Energy bounds for the spin-1 XXZ chain with Fibonacci bonds

An infinite chain has spins Sₙ of length 1 (ħ = 1). A bond of type A adds SˣₙSˣₙ₊₁ + SʸₙSʸₙ₊₁ + 0.5 SᶻₙSᶻₙ₊₁ to H, and one of type B adds 0.5 (SˣₙSˣₙ₊₁ + SʸₙSʸₙ₊₁) + 0.25 SᶻₙSᶻₙ₊₁. The letters are those of the infinite word that A → AB, B → A generates. Bound the ground-state energy per site, e.

Bounds are rounded outwards (lower ones down, upper ones up). Gaps come from the printed bounds.

The word begins ABAABABAABAABABAABABAABA. The letter counts transform by [[1, 1], [1, 0]], with leading eigenvalue (1 + √5)/2, so A and B have frequencies (−1 + √5)/2 and (3 − √5)/2. Counting longer words in the substituted ones gives theirs likewise. Share each term equally among the windows of three spins that hold it. H is the sum of the windows' operators, so e is at least the mean of their lowest levels.

bonds | frequency | operator | lowest level
AA | −2 + √5 | 0.5 (Sˣ₁Sˣ₂ + Sʸ₁Sʸ₂) + 0.25 Sᶻ₁Sᶻ₂ + 0.5 (Sˣ₂Sˣ₃ + Sʸ₂Sʸ₃) + 0.25 Sᶻ₂Sᶻ₃ | −(1 + √97)/8 ≈ −1.3561
AB | (3 − √5)/2 | 0.5 (Sˣ₁Sˣ₂ + Sʸ₁Sʸ₂) + 0.25 Sᶻ₁Sᶻ₂ + 0.25 (Sˣ₂Sˣ₃ + Sʸ₂Sʸ₃) + 0.125 Sᶻ₂Sᶻ₃ | −1.0343
BA | (3 − √5)/2 | 0.25 (Sˣ₁Sˣ₂ + Sʸ₁Sʸ₂) + 0.125 Sᶻ₁Sᶻ₂ + 0.5 (Sˣ₂Sˣ₃ + Sʸ₂Sʸ₃) + 0.25 Sᶻ₂Sᶻ₃ | −1.0343

So e ≥ −1.1103.

On four spins equal shares give −1.0979. Shares may depend on the word, if they still add up along the chain. These optimized and rounded ones do better:

bonds | frequency | operator | lowest level
AAB | −2 + √5 | 0.28 (Sˣ₁Sˣ₂ + Sʸ₁Sʸ₂) + 0.3 Sᶻ₁Sᶻ₂ + 0.72 (Sˣ₂Sˣ₃ + Sʸ₂Sʸ₃) + 0.2 Sᶻ₂Sᶻ₃ + 0.24 (Sˣ₃Sˣ₄ + Sʸ₃Sʸ₄) + 0.13 Sᶻ₃Sᶻ₄ | −1.6199
ABA | (3 − √5)/2 | 0.02 (Sˣ₂Sˣ₃ + Sʸ₂Sʸ₃) | −√2/50 ≈ −0.0283
BAA | −2 + √5 | 0.24 (Sˣ₁Sˣ₂ + Sʸ₁Sʸ₂) + 0.12 Sᶻ₁Sᶻ₂ + 0.72 (Sˣ₂Sˣ₃ + Sʸ₂Sʸ₃) + 0.2 Sᶻ₂Sᶻ₃ + 0.28 (Sˣ₃Sˣ₄ + Sʸ₃Sʸ₄) + 0.3 Sᶻ₃Sᶻ₄ | −1.6172
BAB | (7 − 3√5)/2 | 0.24 (Sˣ₁Sˣ₂ + Sʸ₁Sʸ₂) + 0.12 Sᶻ₁Sᶻ₂ + Sˣ₂Sˣ₃ + Sʸ₂Sʸ₃ + 0.5 Sᶻ₂Sᶻ₃ + 0.24 (Sˣ₃Sˣ₄ + Sʸ₃Sʸ₄) + 0.13 Sᶻ₃Sᶻ₄ | −1.9895

So e ≥ −1.0653.

On five spins equal shares give −1.0662. These optimized and rounded ones do better:

bonds | frequency | operator | lowest level
AABA | −2 + √5 | 0.15 (Sˣ₁Sˣ₂ + Sʸ₁Sʸ₂) + 0.15 Sᶻ₁Sᶻ₂ + 0.3 (Sˣ₂Sˣ₃ + Sʸ₂Sʸ₃) + 0.1 Sᶻ₂Sᶻ₃ + 0.2 (Sˣ₃Sˣ₄ + Sʸ₃Sʸ₄) + 0.05 (Sˣ₄Sˣ₅ + Sʸ₄Sʸ₅) + 0.1 Sᶻ₄Sᶻ₅ | −0.8971
ABAA | −2 + √5 | 0.05 (Sˣ₁Sˣ₂ + Sʸ₁Sʸ₂) + 0.1 Sᶻ₁Sᶻ₂ + 0.2 (Sˣ₂Sˣ₃ + Sʸ₂Sʸ₃) + 0.05 Sᶻ₂Sᶻ₃ + 0.3 (Sˣ₃Sˣ₄ + Sʸ₃Sʸ₄) + 0.1 Sᶻ₃Sᶻ₄ + 0.15 (Sˣ₄Sˣ₅ + Sʸ₄Sʸ₅) + 0.15 Sᶻ₄Sᶻ₅ | −0.9073
ABAB | (7 − 3√5)/2 | 0.05 (Sˣ₁Sˣ₂ + Sʸ₁Sʸ₂) + 0.1 Sᶻ₁Sᶻ₂ + 0.2 (Sˣ₂Sˣ₃ + Sʸ₂Sʸ₃) + 0.05 Sᶻ₂Sᶻ₃ + 0.45 (Sˣ₃Sˣ₄ + Sʸ₃Sʸ₄) + 0.15 Sᶻ₃Sᶻ₄ + 0.05 (Sˣ₄Sˣ₅ + Sʸ₄Sʸ₅) + 0.1 Sᶻ₄Sᶻ₅ | −0.9823
BAAB | −2 + √5 | 0.05 (Sˣ₁Sˣ₂ + Sʸ₁Sʸ₂) + 0.1 Sᶻ₁Sᶻ₂ + 0.5 (Sˣ₂Sˣ₃ + Sʸ₂Sʸ₃) + 0.15 Sᶻ₂Sᶻ₃ + 0.5 (Sˣ₃Sˣ₄ + Sʸ₃Sʸ₄) + 0.15 Sᶻ₃Sᶻ₄ + 0.05 (Sˣ₄Sˣ₅ + Sʸ₄Sʸ₅) + 0.1 Sᶻ₄Sᶻ₅ | −1.3905
BABA | (7 − 3√5)/2 | 0.05 (Sˣ₁Sˣ₂ + Sʸ₁Sʸ₂) + 0.1 Sᶻ₁Sᶻ₂ + 0.45 (Sˣ₂Sˣ₃ + Sʸ₂Sʸ₃) + 0.15 Sᶻ₂Sᶻ₃ + 0.2 (Sˣ₃Sˣ₄ + Sʸ₃Sʸ₄) + 0.05 (Sˣ₄Sˣ₅ + Sʸ₄Sʸ₅) + 0.1 Sᶻ₄Sᶻ₅ | −0.9747

So e ≥ −1.0398.

From above, cut the chain into blocks in symmetrized ground states, so that cut bonds average to zero. For example, open blocks have ground energies −1.686 for A, −0.843 for B, −3.291 for AAB, −3.558 for ABA and −2.610 for BAB. Optimized cuts give e ≤ −0.719 for blocks of up to 2 spins, −0.886 for 4, −0.941 for 6, −0.961 for 8 and −0.964 for 10. With up to six, the main blocks are ABAA (36.5% of the spins), AABA (36.4%) and AABAA (27.0%), which as rounded add up to 99.9%. After 15 substitutions A and B become blocks of 1597 and 987 spins that tile the chain with the frequencies of A and B. On them, matrix-product states of bond dimension 16 have energies of at most −1606.13 and −991.85, so the mean energy over the mean length gives e ≤ −1.005.

In the optimized lower bounds below, each window may pass to the next any operator on their common spins, which can beat the shares printed above. A gap is the distance to −1.005, as a fraction of |e| ≈ 1.005.

spins | words | equal shares | gap | optimized | gap | time
3 | 3 | −1.1103 | 10% | −1.087 | 8.2% | 0.1 s
4 | 4 | −1.0979 | 9.2% | −1.061 | 5.6% | 0.6 s
5 | 5 | −1.0662 | 6.1% | −1.036 | 3.1% | 5 s

Hence −1.036 ≤ e ≤ −1.005. The lower bound comes from the optimized windows of five spins in this table, by a separate certificate that is not printed.